Casimir inequalities for a spin-(1, ½) Heisenberg strip with two sites, three triangles and one square per cell

Each cell n ∈ ℤ has spins aₙ and bₙ of lengths 1 and ½ (ħ = 1), and

H = Σₙ [aₙ·bₙ + bₙ·aₙ₊₁ + aₙ·aₙ₊₁ + aₙ·bₙ₊₁ + bₙ·aₙ₊₂].

Bound the ground-state energy per cell, e, in exact rationals by adding angular momenta.

Bounds and percentage ranges are rounded outwards (lower ends down, upper ends up), but a fraction's decimal after ≈ is rounded to the nearest. The gap and percentages come from the printed bounds.

Averaged over n, let x = ⟨aₙ·bₙ + bₙ·aₙ₊₁⟩/2, y = ⟨aₙ·aₙ₊₁⟩ and z = ⟨aₙ·bₙ₊₁ + bₙ·aₙ₊₂⟩/2, so that e = 2x + y + 2z. A block here is two groups of spins, with one coupling inside each and one between them. The pairs in a group of total length A add up to [A(A + 1) − Σs(s + 1)]/2, and groups of lengths A ≥ B have a scalar product in [−B(A + 1), AB]. A block's lowest level, averaged over its images under the lattice's symmetries, is a linear inequality on the means, and a linear program combines these.

Single bonds give x ≥ −1, y ≥ −2 and z ≥ −1, so e ≥ −2 − 2 − 2 = −6.

Blocks of three spins:
- (a₁ + a₂ + b₂)² ≥ 3/4 (spin ½ or more) puts its three pairs' sum at or above (3/4 − 2×2 − 3/4)/2, so x + y + z ≥ −2 (the last optimum had −4).
- With a₁ + a₂ of length 0, 1 or 2, 4 b₂·(a₁ + a₂) + a₁·a₂ is at least 0 − 2 = −2, −4 − 1 = −5 or −6 + 1 = −5, so 4x + y + 4z ≥ −5 (was −10).
Then e = (2/3)(x + y + z) + (1/3)(4x + y + 4z) ≥ −4/3 − 5/3 = −3. An optimal point is x = −1/2, y = −1, z = −1/2. Such blocks of four, five or six gain nothing in x, y and z alone.

Bring in the uncoupled p = ⟨aₙ·aₙ₊₂⟩ and q = ⟨aₙ·aₙ₊₃⟩, which must cancel in the end:
- With a₁ + a₂ + a₃ + a₄ of length 0, 1, 2, 3 or 4, 4 b₂·(a₁ + a₂ + a₃ + a₄) + a₁·a₂ + a₁·a₃ + a₁·a₄ + a₂·a₃ + a₂·a₄ + a₃·a₄ is at least −4, −7, −7, −6 or −4, so 8x + 3y + 8z + 2p + q ≥ −7.
- With a₁ + a₂ of length 0, 1 or 2, −a₄·(a₁ + a₂) + a₁·a₂ is at least 0 − 2 = −2, −1 − 1 = −2 or −2 + 1 = −1, so y − p − q ≥ −2.
- a₁·a₃ ≤ 1×1, so p ≤ 1.
Then e = (1/4)(8x + 3y + 8z + 2p + q) + (1/4)(y − p − q) − (1/4)p ≥ −7/4 − 1/2 − 1/4 = −5/2 = −2.5. An optimal point is x = −3/22, y = −29/22, z = −5/11, p = 1, q = −7/22.

All two-group blocks of up to six among seven consecutive spins (ordered a₁, b₁, a₂, …), with 9 unknowns, give e ≥ −2.4652 from 9 inequalities, a separate certificate that is not printed. The uncoupled p and q were picked with hindsight, by trying subsets of the means in this program's certificate.

From above, take products of blocks in which two groups at full length are coupled to their least total spin. The projection theorem gives the moments, and a bond between blocks has their product. Periods of 1, 2, 3 and 4 cells were searched.
- Single spins, repeated every cell: point a₁ up and b₁ down. Then x = −1/2, y = 1 and z = −1/2, so e ≤ −1.
- Pairs, repeated every two cells: couple a₁ with b₁ to total spin ½, pointing up, so that ⟨a₁·b₁⟩ = −1, ⟨aᶻ₁⟩ = 2/3 and ⟨bᶻ₁⟩ = −1/6; likewise a₂ with b₂, pointing down. Then x = (−2×1 + 2×1/9)/4 = −4/9, y = −4/9 and z = (2×1/9 − 2×1/9)/4 = 0, so e ≤ −4/3 ≈ −1.3333.
- Up to four spins, repeated every four cells: couple a₁ + a₃ (spin 2) with b₁ + a₂ (spin 3/2) to total spin ½, pointing up, so that, for example, ⟨a₁·b₁⟩ = −3/4, ⟨a₁·a₂⟩ = −3/2, ⟨aᶻ₁⟩ = 1/2, ⟨bᶻ₁⟩ = −1/6 and ⟨aᶻ₂⟩ = −1/3; couple b₂ + b₃ + b₄ (spin 3/2) with a₄ to total spin ½, pointing down, so that, for example, ⟨b₂·a₄⟩ = −5/6, ⟨bᶻ₂⟩ = −5/18 and ⟨aᶻ₄⟩ = 1/3. Then x = (−3/4 + 5/54 − 3×5/36 − 2×5/6 + 1/2)/8 = −121/432, y = (−2×3/2 + 2×1/6)/4 = −2/3 and z = (−3×5/36 + 2×5/54 − 1/18 − 3/4 − 5/6)/8 = −101/432, so e ≤ −61/36 ≈ −1.6944.

Numerically, locally translation-invariant density matrices on 9 spins certify e ≥ −2.183 (1 s for the best cluster tried), and a matrix-product state of bond dimension 32 certifies e ≤ −2.084 (1 s). The gap between the rational bounds −2.4652 (from all two-group blocks) and −61/36 is 0.771, about 37% of |e| ≈ 2.084. By the numerical bounds, the rational lower bound's own error is 36 to 50% of that gap.

The matrix-product state has x = −0.324, y = −0.700, z = −0.368, p = 0.686 and q = −0.202 (uncertified). Its excess over −5/2 is the sum of each inequality's slack times its multiplier:

inequality | slack | multiplier | product
8x + 3y + 8z + 2p + q ≥ −7 | 0.534 | 1/4 | 0.134
y − p − q ≥ −2 | 0.816 | 1/4 | 0.204
p ≤ 1 | 0.314 | 1/4 | 0.079

These products, from the rounded means, add up to 0.417.

With coupling J on the z bonds, e = 2x + y + 2Jz. Keep to coupled pairs. Other blocks then matter too:
- (a₁ + b₁ + a₂)² ≥ 3/4 (spin ½ or more) puts its three pairs' sum at or above (3/4 − 2×2 − 3/4)/2, so 2x + y ≥ −2.
- With a₁ + a₂ of length 0, 1 or 2, 4 b₁·(a₁ + a₂) + a₁·a₂ is at least 0 − 2 = −2, −4 − 1 = −5 or −6 + 1 = −5, so 8x + y ≥ −5.
- With b₁ + a₂ of length ½ or 3/2, (a₁ + a₃)·(b₁ + a₂) + 2 b₁·a₂ is at least −3/2 − 2 = −7/2 or −9/2 + 1 = −7/2, so 3x + 2y + z ≥ −7/2.
- With a₂ + a₃ of length 0, 1 or 2, (a₂ + a₃)·(b₁ + b₂ + b₃) + a₂·a₃ is at least 0 − 2 = −2, −5/2 − 1 = −7/2 or −9/2 + 1 = −7/2, so 4x + y + 2z ≥ −7/2.
- b₂·(a₁ + a₄) ≥ −½×(2 + 1), so z ≥ −3/4.

J | optimal x, y, z | e ≥
0 to 3/13 | −1/2, −1, 0 | −2
3/13 to 2/5 | −23/44, −9/11, −13/44 | −41/22 − (13/22)J
2/5 to 4 | −1/4, −1, −3/4 | −3/2 − (3/2)J